A wire network of nine cells at flux 1/3 per square

1 2 3 4 5 ·
6 7 8 8 5 9

Equal digits mark the unit squares of one cell, and thin wires follow the cells' outlines. With f = 1/3 flux quanta per square, bound the lowest eigenvalue λ of (−i d/ds − a)², where a is the vector potential along a wire and junctions are Kirchhoff. In a superconductor, λ sets the Little–Parks shift of Tc.

Bounds are rounded outwards (lower ones down, upper ones up). Percentages come from the printed bounds.

From the picture's lower left corner, the junctions are at A(1, 2), B(2, 2), C(3, 2), D(4, 2), E(0, 1), F(1, 1), G(2, 1), H(3, 1), I(4, 1), J(5, 1), K(1, 0), L(2, 0), M(4, 0), N(5, 0). A ring of length P whose flux is δ from an integer costs at least (2πδ/P)². Share out each wire's kinetic energy among rings:

cells enclosed | wires | P | flux | level | share | share×level ≥
1 | AE AF EF | 4 | 1/3 | π²/36 | 1/4 | 0.0685
2 | AB AF BG FG | 4 | 1/3 | π²/36 | 1/4 | 0.0685
3 | BC BG CH GH | 4 | 1/3 | π²/36 | 1/4 | 0.0685
4 | CD CH DI HI | 4 | 1/3 | π²/36 | 1/4 | 0.0685
5 | DI DJ IM JN MN | 6 | 2/3 | π²/81 | 1/2 | 0.0609
6 | EF EK FK | 4 | 1/3 | π²/36 | 1/4 | 0.0685
7 | FG FK GL KL | 4 | 1/3 | π²/36 | 1/4 | 0.0685
8 | GH GL HI IM LM | 6 | 2/3 | π²/81 | 1/2 | 0.0609
9 | JN JN′ | 4 | 1/3 | π²/36 | 1/4 | 0.0685
1, 6 | AE AF EK FK | 6 | 2/3 | π²/81 | 1/4 | 0.0304
3, 4, 5, 8, 9 | BC BG CD DJ GL JN′ LM MN | 12 | 7/3 | π²/324 | 1/4 | 0.0076
2, 3, 4, 5, 7, 8 | AB AF BC CD DJ FK JN KL LM MN | 12 | 8/3 | π²/324 | 1/4 | 0.0076

No wire's shares may exceed 1 in all, and each wire collects share×level from every ring through it. The phase θ is for later.

wire | cells beside it | ℓ | θ = 2πf∫x dy | share used | cost per probability
AB | 2 | 1 | 0 | 1/2 | 0.0685 + 0.0076 = 0.0761
AE | 1 | 2 | 0 | 1/2 | 0.0685 + 0.0304 = 0.0989
AF | 1, 2 | 1 | −2π/3 | 1 | 0.0685 + 0.0685 + 0.0304 + 0.0076 = 0.1750
BC | 3 | 1 | 0 | 3/4 | 0.0685 + 0.0076 + 0.0076 = 0.0837
BG | 2, 3 | 1 | −4π/3 | 3/4 | 0.0685 + 0.0685 + 0.0076 = 0.1446
CD | 4 | 1 | 0 | 3/4 | 0.0685 + 0.0076 + 0.0076 = 0.0837
CH | 3, 4 | 1 | −2π | 1/2 | 0.0685 + 0.0685 = 0.1370
DI | 4, 5 | 1 | −8π/3 | 3/4 | 0.0685 + 0.0609 = 0.1294
DJ | 5 | 2 | −10π/3 | 1 | 0.0609 + 0.0076 + 0.0076 = 0.0761
EF | 1, 6 | 1 | 0 | 1/2 | 0.0685 + 0.0685 = 0.1370
EK | 6 | 2 | 0 | 1/2 | 0.0685 + 0.0304 = 0.0989
FG | 2, 7 | 1 | 0 | 1/2 | 0.0685 + 0.0685 = 0.1370
FK | 6, 7 | 1 | −2π/3 | 1 | 0.0685 + 0.0685 + 0.0304 + 0.0076 = 0.1750
GH | 3, 8 | 1 | 0 | 3/4 | 0.0685 + 0.0609 = 0.1294
GL | 7, 8 | 1 | −4π/3 | 1 | 0.0685 + 0.0609 + 0.0076 = 0.1370
HI | 4, 8 | 1 | 0 | 3/4 | 0.0685 + 0.0609 = 0.1294
IM | 5, 8 | 1 | −8π/3 | 1 | 0.0609 + 0.0609 = 0.1218
JN | 5, 9 | 1 | −10π/3 | 1 | 0.0609 + 0.0685 + 0.0076 = 0.1370
JN′ | 9 | 3 | −4π | 1/2 | 0.0685 + 0.0076 = 0.0761
KL | 7 | 1 | 0 | 1/2 | 0.0685 + 0.0076 = 0.0761
LM | 8 | 2 | 0 | 1 | 0.0609 + 0.0076 + 0.0076 = 0.0761
MN | 5 | 1 | 0 | 1 | 0.0609 + 0.0076 + 0.0076 = 0.0761

The cheapest wire bounds the whole, so λ ≥ 0.0761, set by AB, DJ, JN′, KL, LM and MN. From above, London's trial state has constant modulus. If its phase winds (0, 1, 0, 0, 1, 0, 0, 1, 0) times around the cells, its loop currents 2πj obey Kirchhoff's equations, with lengths as resistances and winding − flux as the source:

4j₁ − j₂ − j₆ = −1/3
−j₁ + 4j₂ − j₃ − j₇ = 1 − 1/3
−j₂ + 4j₃ − j₄ − j₈ = −1/3
−j₃ + 4j₄ − j₅ − j₈ = −1/3
−j₄ + 6j₅ − j₈ − j₉ = 1 − 2/3
−j₁ + 4j₆ − j₇ = −1/3
−j₂ − j₆ + 4j₇ − j₈ = −1/3
−j₃ − j₄ − j₅ − j₇ + 6j₈ = 1 − 2/3
−j₅ + 4j₉ = −1/3

Thus j ≈ (−0.08873, 0.10488, −0.07455, −0.08926, 0.03135, −0.12648, −0.08386, 0.01950, −0.07550), and Σj×(right side) ≈ 0.26633. Times 4π², over the total length 28, this gives λ ≤ 0.3756. The windings (0, 1, 0, 0, 1, 1, 0, 1, 0) give the next-lowest value, 0.4339.

Solving on each wire gives an exact count. The levels below k² number Σ⌊kℓ/π⌋ plus the negative pivots of the Hermitian matrix with diagonal Σ cot kℓ and off-diagonals −Σexp(iθ)/sin kℓ.

Here every kℓ is below π, so only the pivots count.

k | pivots, A to N | count
0.4945 | 4.37, 4.55, 4.59, 3.40, 2.75, 4.87, 5.56, 3.70, 3.35, 1.99, 3.24, 2.33, 2.33, 0.00069 | 0
0.4946 | 4.37, 4.55, 4.59, 3.40, 2.75, 4.86, 5.56, 3.69, 3.35, 1.99, 3.24, 2.33, 2.33, −0.0016 | 1

The count gives 0.244530 ≤ λ ≤ 0.244630. The rings reach 31% of that upper bound, and London's exceeds it by 54%.

The three methods at this and other fields:

flux f | rings' bound, best shares | λ | London's bound | windings
1/16 | 0.0233 | 0.0444 to 0.0445 | 0.0454 | (0, 0, 0, 0, 0, 0, 0, 0, 0)
1/8 | 0.0686 | 0.134 to 0.135 | 0.177 | (0, 0, 0, 0, 0, 0, 0, 1, 0)
3/16 | 0.0930 | 0.197 to 0.198 | 0.248 | (0, 0, 0, 0, 0, 0, 0, 1, 0)
1/4 | 0.123 | 0.234 to 0.235 | 0.345 | (0, 0, 0, 0, 1, 0, 0, 1, 0)
1/3 | 0.0772 | 0.244530 to 0.244630 | 0.376 | (0, 1, 0, 0, 1, 0, 0, 1, 0)
3/8 | 0.0986 | 0.259 to 0.260 | 0.422 | (0, 1, 0, 0, 1, 1, 0, 1, 0)
1/2 | 0.126 | 0.276 to 0.277 | 0.448 | (0, 1, 0, 1, 1, 1, 0, 1, 0)